Delsarte–Yudin bounds for 56 particles on the sphere S⁷ with the Yukawa repulsion exp(−1.2r)/r

N = 56 classical particles lie on the unit sphere in ℝ⁸, and r is the chord between two. The energy E sums exp(−1.2r)/r over all 1540 pairs, and E₀ is its minimum.

Bounds are rounded outwards (lower ones down, upper ones up). Gaps come from the printed bounds, and shares of the gap are rounded so that they add up.

Write exp(−1.2r)/r as f(t), with t = x·y = 1 − r²/2. The zonal polynomials of S⁷ are P₁ = t, P₂ = (8t² − 1)/7, P₃ = (10t³ − 3t)/7, P₄ = (40t⁴ − 20t² + 1)/21, P₅ = (56t⁵ − 40t³ + 5t)/21, … By the addition theorem, each structure factor S_k = 1 + (1/28) Σ_pairs P_k(t) is a sum of squares. For h = Σ c_k P_k,
E = 1568 c₀ − 28 h(1) + Σ_pairs (f − h) + 28 Σ_(k≥1) c_k S_k,
so E₀ ≥ 1568 c₀ − 28 h(1) if h ≤ f and c₁, c₂, … ≥ 0.

Where should h touch f? The uniform moments are ⟨t^j⟩ = 0, 1/8, 0, 3/80, 0, … If S₁ to S_m vanished, a particle's 55 partners would have Σ t^j = 56⟨t^j⟩ − 1 = −1, 6, −1, 11/10, −1, … up to j = m. Rule m, the Gauss or Radau quadrature for these sums, puts w partners at each root t of a polynomial. As f's derivatives are nonnegative, its Hermite interpolant there is an h ≤ f. Each has c_k ≥ 0, and proves E₀ ≥ 28 Σ w f. The last column is the rule's own 1 + Σ w P_(m+1)(t), which no real configuration can make negative. All entries are calculated from the unrounded t and w.
m | polynomial | t (w) | f(t) | lower bound | S_(m+1)
1 | 55t + 1 | −0.018 (55) | 0.1264 | 194.7 | −6.8
2 | (t + 1)(54t − 5) | −1 (5.58), 0.093 (49.42) | 0.04536, 0.1474 | 211.0 | −6.5
3 | 47t² + 7t − 5 | −0.409 (22.87), 0.260 (32.13) | 0.07946, 0.1910 | 222.66 | −0.60
4 | (t + 1)(50t² + 4t − 5) | −1 (0.51), −0.359 (24.59), 0.279 (29.9) | 0.04536, 0.08391, 0.1970 | 223.356 | 1.0
At m = 5, 30t³ + 70t² + 5t − 7 has a root outside (−1, 1). Rule 4 has S₆ = 2.7, S₇ = 0.091, S₈ = 0.87, S₉ = 0.68, S₁₀ = 1.7, and nothing negative up to k = 18, so by duality those degrees add nothing.

For an explicit h of degree 4, round the nodes to −1, −0.4, −0.4, 0.3, 0.3 (doubled where h is tangent). Calculated unrounded and shown to 6 decimals, f's divided differences are
order 0: 0.045359, 0.080235, 0.080235, 0.204314, 0.204314
order 1: 0.058127, 0.086195, 0.177256, 0.353151
order 2: 0.04678, 0.130087, 0.251279
order 3: 0.064082, 0.173131
order 4: 0.083884
h = 0.045359 + 0.058127(t + 1) + 0.04678(t + 1)(t + 0.4) + 0.064082(t + 1)(t + 0.4)² + 0.083884(t + 1)(t + 0.4)²(t − 0.3)
= 0.128425 + 0.174401t + 0.19736t² + 0.189908t³ + 0.083884t⁴
= 0.15624 + 0.231374 P₁ + 0.209389 P₂ + 0.132936 P₃ + 0.044039 P₄.
Here f − h = (t + 1)(t + 0.4)²(t − 0.3)² f⁽⁵⁾(ξ)/120 ≥ 0, h(1) = 0.77398 and E₀ ≥ 223.31.

The best of 1000 numerical descents has, numerically, 7 kinds of site, with t from −1 to 0.424. Its verified energy gives 223.356 ≤ E₀ ≤ 223.852. Random positions average 249.91, so the correlation energy (the amount that the upper bound saves) is 26.06. Relative to the correlation energy, the gap is 112% at degree 1, 49% at 2, 4.6% at 3 and 1.9% at 4.

Of the remaining gap of 0.496, Σ (f − h) supplies 74.1% (all shares are uncertified, and from unrounded values). Here the trial's pairs are assigned to the relaxed optimum's nearest shell in t:
r | partners, relaxed | partners, trial | share of gap
1.201 | 29.9 | 29.5 | 40.0%
1.648 | 24.6 | 24.64 | 27.7%
2.000 | 0.51 | 0.86 | 6.4%
The S_k supply 25.9%. Forbidding P_k at degree 4 adds the last column to the relative gap. A 0 means zero within the solvers' tolerance.
k | c_k | relaxed S_k | trial S_k | share of gap | loss
1 | 0.231 | 0 | 0 | 0% | 440%
2 | 0.206 | 0 | 0.0010 | 1.2% | 110%
3 | 0.131 | 0 | 0.0019 | 1.4% | 47%
4 | 0.0441 | 0 | 0.093 | 23.3% | 2.7%

No slack term can exceed the gap, so a ground state has every r ≥ 0.49 (by interval bounds on the last f − h; the trial's least is 1.074) and S₁ ≤ 0.496/(28c₁) ≤ 0.077, or |Σx| ≤ 2.1.